A ring of 20 squares around 1/10 of a flux quantum

· · · · A B
· C D E F G
H I ○ ○ J ·
K L ○ ○ M N
O P Q R S T

A flux f = 1/10 threads the hole ○, and the lettered unit squares are field-free, with Neumann walls. Bound the lowest eigenvalue λ₁ of the continuum magnetic Laplacian.

Bounds, including those on the difference between two levels, are rounded outwards (lower ones down, upper ones up). Gaps and that difference come from the printed bounds.

For an upper bound, let ψ have constant modulus, and let its phase change only across the strips from the hole to the outside: D, E, J, Q and R of length 1; HI, KL and MN of length 2. They add like resistors, to Σ1/length = 13/2, so λ₁ ≤ (π/5)²/(20×13/2) ≤ 0.00304.

From below, split ψ into its means on the squares and a remainder, which costs at least π². That gives 1/λ₁ ≤ 1/a + 1/π², where a is the lowest level of the squares' graph Laplacian, with the phase π/5 on PQ. Less 0.00177, that matrix has these Gaussian pivots:

square | neighbours | diagonal | pivot
A | B F | 1.99823 | 1.998
B | A G | 1.99823 | 1.498
C | D I | 1.99823 | 1.998
D | C E | 1.99823 | 1.498
E | D F | 1.99823 | 1.331
F | A E G J | 3.99823 | 2.579
G | B F | 1.99823 | 0.640
H | I K | 1.99823 | 1.998
I | C H L | 2.99823 | 1.695
J | F M | 1.99823 | 1.169
K | H L O | 2.99823 | 2.347
L | I K P | 2.99823 | 1.675
M | J N S | 2.99823 | 2.131
N | M T | 1.99823 | 1.529
O | K P | 1.99823 | 1.386
P | L O Q | 2.99823 | 1.113
Q | P R | 1.99823 | 1.100
R | Q S | 1.99823 | 1.089
S | M R T | 2.99823 | 1.345
T | N S | 1.99823 | 0.00017

All 20 are positive, so a > 0.00177 and λ₁ ≥ 0.00176. On Crouzeix–Raviart triangles of diameter h:

h | edges | Liu's bound | linear Ritz | gap/Ritz | time
1 | 136 | 0.00193 | 0.00236 | 18% | 10 ms
1/2 | 512 | 0.00204 | 0.00222 | 8.1% | 30 ms
1/4 | 1984 | 0.002094 | 0.002163 | 3.2% | 50 ms
1/8 | 7808 | 0.002114 | 0.002142 | 1.3% | 0.2 s

Given Liu's bound on a higher level, Lehmann–Goerisch with quartic elements encloses two.

f | graph bound | given | λ₁ | λ₂ | strips' bound
1/10 | 0.00176 | λ₃ ≥ 0.238 | 0.002127 to 0.002128 | 0.1390 to 0.1391 | π²/3250 ≤ 0.00304
1/5 | 0.00707 | λ₃ ≥ 0.255 | 0.008468 to 0.008469 | 0.1185 to 0.1186 | 2π²/1625 ≤ 0.0122
3/10 | 0.0157 | λ₃ ≥ 0.272 | 0.01889 to 0.01890 | 0.09508 to 0.09509 | 9π²/3250 ≤ 0.0274
2/5 | 0.0276 | λ₃ ≥ 0.284 | 0.03313 to 0.03314 | 0.07219 to 0.07220 | 8π²/1625 ≤ 0.0486
9/20 | 0.0346 | λ₃ ≥ 0.287 | 0.04147 to 0.04148 | 0.06160 to 0.06162 | 81π²/13000 ≤ 0.0615
1/2 | 0.0411 | λ₃ ≥ 0.288 | 0.04853 to 0.04854 | 0.05379 to 0.05380 | π²/130 ≤ 0.0760

At f = 1/2 they avoid crossing by 0.00525 to 0.00527, and the lower quartic state has these probabilities, in percent and uncertified:

   ·    ·    ·    · 11.1 11.6
   ·  3.0  5.0  7.8  9.9 11.2
 1.1  1.5    ○    ○  8.6    ·
 0.5  0.4    ○    ○  6.7  6.9
 0.2  0.1  0.5  2.4  5.1  6.4